Sobolev-type inequalities for a cubic potential in four dimensions

(a) A particle in four dimensions has H = −∇² + V with V = r³/4 (ħ²/2m = 1). E₀ is its lowest energy. Bound E₀ from below by integrals over the classically allowed region.
(b) E₀ is its lowest energy with angular momentum ℓ = 1. The rest is as in (a).
(c) E₀ is its lowest energy with angular momentum ℓ = 2. The rest is as in (a).

Bounds are rounded outwards (lower ones down, upper ones up), and integrals are rounded up. Gaps and percentages come from the rounded numbers as printed.

(a) The ground state has no node, so work among radial states. Here ∇²ψ = ψ″ + 3ψ′/r, with weight r³.

On the line, a well −v binds with energy at most κ², where κ^(2p − 1) = Cₚ∫vᵖ, C₁ = 1/2, C₂ = 3/16 and C₃ = 5/36 (Keller's sharp form of Sobolev's inequality). In the variable ln r, H ≥ μ says that the well r²(μ − V) binds with κ ≤ 1. V increases, so for μ = V(R) it is enough that Cₚ∫r^(2p − 1)(μ − V)ᵖ dr over (0, R) is at most 1.

With r = Rs, μ − V = a(1 − s³), where a = R³/4. Let Iₚ = ∫r^(2p − 1)(μ − V)ᵖ over (0, R).

I₁ = R²(3a/10) = 3R⁵/40. At R = 1.9 that is at most 1.858, within the allowed 2, so E₀ ≥ (1/4)·1.9³ = 6859/4000 > 1.71.

I₂ = R⁴(9a²/140) = 9R¹⁰/2240. At R = 2.05 that is at most 5.267, within the allowed 16/3, so E₀ ≥ (1/4)·2.05³ = 68921/32000 > 2.15.

I₃ = R⁶(a³/60) = R¹⁵/3840. At R = 1.95 that is at most 5.837, within the allowed 36/5, so E₀ ≥ (1/4)·1.95³ = 59319/32000 > 1.85.

Upper bound. The mean energy of any trial state is at least E₀. The state ψ = e^(−a²r²/2) has ⟨rⁿ⁺²⟩/⟨rⁿ⟩ = (n + 4)/(2a²) and ⟨r⟩ = 3√π/(4a), and kinetic energy 2a². So ⟨H⟩ = 2a² + 15√π/(32a³), which has a minimum near a = 0.910, and a = 9/10 gives E₀ ≤ 81/50 + 625√π/972 < 2.76.

So 2.15 ≤ E₀ ≤ 2.76, a gap of 22% of the zero-point energy. Numerically (uncertified) E₀ ≈ 2.751. On the same scale the lower bounds 1.71, 2.15 and 1.85 miss it by 38%, 22% and 33%, and the upper by 0.33%.

(b) Writing ψ = rYf(r), with Y a spherical harmonic, makes f a radial function in 6 dimensions, with ∇²f = f″ + 5f′/r and weight r⁵.

In the variable ln r, H ≥ μ says that the well r²(μ − V) binds with κ ≤ 2. V increases, so for μ = V(R) it is enough that Cₚ∫r^(2p − 1)(μ − V)ᵖ dr over (0, R) is at most 2^(2p − 1).

With r = Rs, μ − V = a(1 − s³), where a = R³/4.

I₁ = R²(3a/10) = 3R⁵/40. At R = 2.2 that is at most 3.866, within the allowed 4, so E₀ ≥ (1/4)·2.2³ = 1331/500 = 2.662.

I₂ = R⁴(9a²/140) = 9R¹⁰/2240. At R = 2.52 that is at most 41.5, within the allowed 128/3, so E₀ ≥ (1/4)·2.52³ > 4.000.

I₃ = R⁶(a³/60) = R¹⁵/3840. At R = 2.49 that is at most 228.4, within the allowed 1152/5, so E₀ ≥ (1/4)·2.49³ > 3.859.

Upper bound. The state f = e^(−a²r²/2) has ⟨rⁿ⁺²⟩/⟨rⁿ⟩ = (n + 6)/(2a²) and ⟨r⟩ = 15√π/(16a), and kinetic energy 3a². So ⟨H⟩ = 3a² + 105√π/(128a³), which has a minimum near a = 0.938, and a = 15/16 gives E₀ ≤ 675/256 + 224√π/225 < 4.402.

So 4.000 ≤ E₀ ≤ 4.402, a gap of 9.2% of the height above the bottom of the well. Numerically (uncertified) E₀ ≈ 4.3921. On the same scale the lower bounds 2.662, 4.000 and 3.859 miss it by 39%, 8.9% and 12%, and the upper by 0.23%.

(c) Writing ψ = r²Yf(r), with Y a spherical harmonic, makes f a radial function in 8 dimensions, with ∇²f = f″ + 7f′/r and weight r⁷.

In the variable ln r, H ≥ μ says that the well r²(μ − V) binds with κ ≤ 3. V increases, so for μ = V(R) it is enough that Cₚ∫r^(2p − 1)(μ − V)ᵖ dr over (0, R) is at most 3^(2p − 1).

With r = Rs, μ − V = a(1 − s³), where a = R³/4.

I₁ = R²(3a/10) = 3R⁵/40. At R = 2.4 that is at most 5.972, within the allowed 6, so E₀ ≥ (1/4)·2.4³ = 432/125 = 3.456.

I₂ = R⁴(9a²/140) = 9R¹⁰/2240. At R = 2.85 that is at most 142.1, within the allowed 144, so E₀ ≥ (1/4)·2.85³ > 5.787.

I₃ = R⁶(a³/60) = R¹⁵/3840. At R = 2.85 that is at most 1732, within the allowed 8748/5, so E₀ ≥ (1/4)·2.85³ > 5.787.

Upper bound. The state f = e^(−a²r²/2) has ⟨rⁿ⁺²⟩/⟨rⁿ⟩ = (n + 8)/(2a²) and ⟨r⟩ = 35√π/(32a), and kinetic energy 4a². So ⟨H⟩ = 4a² + 315√π/(256a³), which has a minimum near a = 0.961, and a = 39/40 gives E₀ ≤ 1521/400 + 8750√π/6591 < 6.156.

So 5.787 ≤ E₀ ≤ 6.156, a gap of 6.0% of the height above the bottom of the well. Numerically (uncertified) E₀ ≈ 6.1412. On the same scale the lower bounds 3.456, 5.787 and 5.787 miss it by 44%, 5.8% and 5.8%, and the upper by 0.24%.